Delsarte–Yudin bounds for 42 quaternionic lines on ℍP³ with the frame potential (1 − r²)⁴

N = 42 lines in quaternionic 4-space act as classical particles. Unit vectors x and y have the distance r = √(1 − |⟨x,y⟩|²). The energy E sums (1 − r²)⁴ over all 861 pairs, and E₀ is its minimum.

Bounds are rounded outwards (lower ones down, upper ones up). Gaps come from the printed bounds.

With t = |⟨x,y⟩|², a pair has f(t) = t⁴. The zonal polynomials of ℍP³ are P₁ = (4t − 1)/3, P₂ = (15t² − 9t + 1)/7, P₃ = (55t³ − 55t² + 15t − 1)/14, P₄ = (1001t⁴ − 1430t³ + 660t² − 110t + 5)/126, … By the addition theorem, each structure factor S_k = 1 + (1/21) Σ_pairs P_k(t) is a sum of squares. For h = Σ c_k P_k,
E = 882 c₀ − 21 h(1) + Σ_pairs (f − h) + 21 Σ_(k≥1) c_k S_k,
so E₀ ≥ 882 c₀ − 21 h(1) if h ≤ f and c₁, c₂, … ≥ 0.

Where should h touch f? The uniform moments are ⟨t^j⟩ = 1/4, 1/12, 1/30, … If S₁ to S_m vanished, a particle's 41 partners would have Σ t^j = 42⟨t^j⟩ − 1 = 19/2, 5/2, 2/5, … up to j = m. Rule m, the Gauss or Radau quadrature for these sums, puts w partners at each root t of a polynomial. As f's derivatives are nonnegative, its Hermite interpolant there is an h ≤ f. Each has c_k ≥ 0, and proves E₀ ≥ 21 Σ w f. The last column is the rule's own 1 + Σ w P_(m+1)(t), which no real configuration can make negative. All entries are calculated from the unrounded t and w.
m | polynomial | t (w) | f(t) | lower bound | S_(m+1)
1 | 82t − 19 | 0.232 (41) | 0.002882 | 2.48 | −0.64
2 | t(19t − 5) | 0 (4.9), 5/19 (36.1) | 0, 0.004796 | 3.635 | 1.0
At m = 3, 5t² + 3t − 1 has a root outside (0, 1). Rule 2 has S₄ = 1.3, S₅ = 0.75, S₆ = 1.1, S₇ = 0.98, S₈ = 1.0, and nothing negative up to k = 14, so by duality those degrees add nothing.

For an explicit h of degree 2, round the nodes to 0, 0.25, 0.25 (doubled where h is tangent). Calculated unrounded and shown to 6 decimals, f's divided differences are
order 0: 0, 0.003906, 0.003906
order 1: 0.015625, 0.0625
order 2: 0.1875
h = 0.015625t + 0.1875t(t − 0.25)
= −0.03125t + 0.1875t²
= 0.007813 + 0.060938 P₁ + 0.0875 P₂.
Here f − h = t(t − 0.25)² f⁽³⁾(ξ)/6 ≥ 0, h(1) = 0.15625 and E₀ ≥ 3.60.

The best of 1000 numerical descents has, numerically, 42 inequivalent sites, with t from 0.003 to 0.340. Its verified energy gives 3.635 ≤ E₀ ≤ 3.947. Relative to the upper bound, the gap is 37% at degree 1 and 7.9% at 2.

Of the remaining gap of 0.312, Σ (f − h) supplies 87.3% (all shares are uncertified, and from unrounded values). Here the trial's pairs are assigned to the relaxed optimum's nearest shell in t:
r | partners, relaxed | partners, trial | share of gap
0.858 | 36.1 | 35.24 | 53.3%
1.000 | 4.90 | 5.76 | 34.0%
The S_k supply 12.7%. Forbidding P_k at degree 2 adds the last column to the relative gap. A 0 means zero within the solvers' tolerance.
k | c_k | relaxed S_k | trial S_k | share of gap | loss
1 | 0.0662 | 0 | 0.0013 | 0.6% | 92%
2 | 0.0970 | 0 | 0.018 | 12.1% | 29%

No slack term can exceed the gap, so a ground state has every r ≥ 0.44 (by interval bounds on the last f − h; the trial's least is 0.812) and S₁ ≤ 0.312/(21c₁) ≤ 0.23.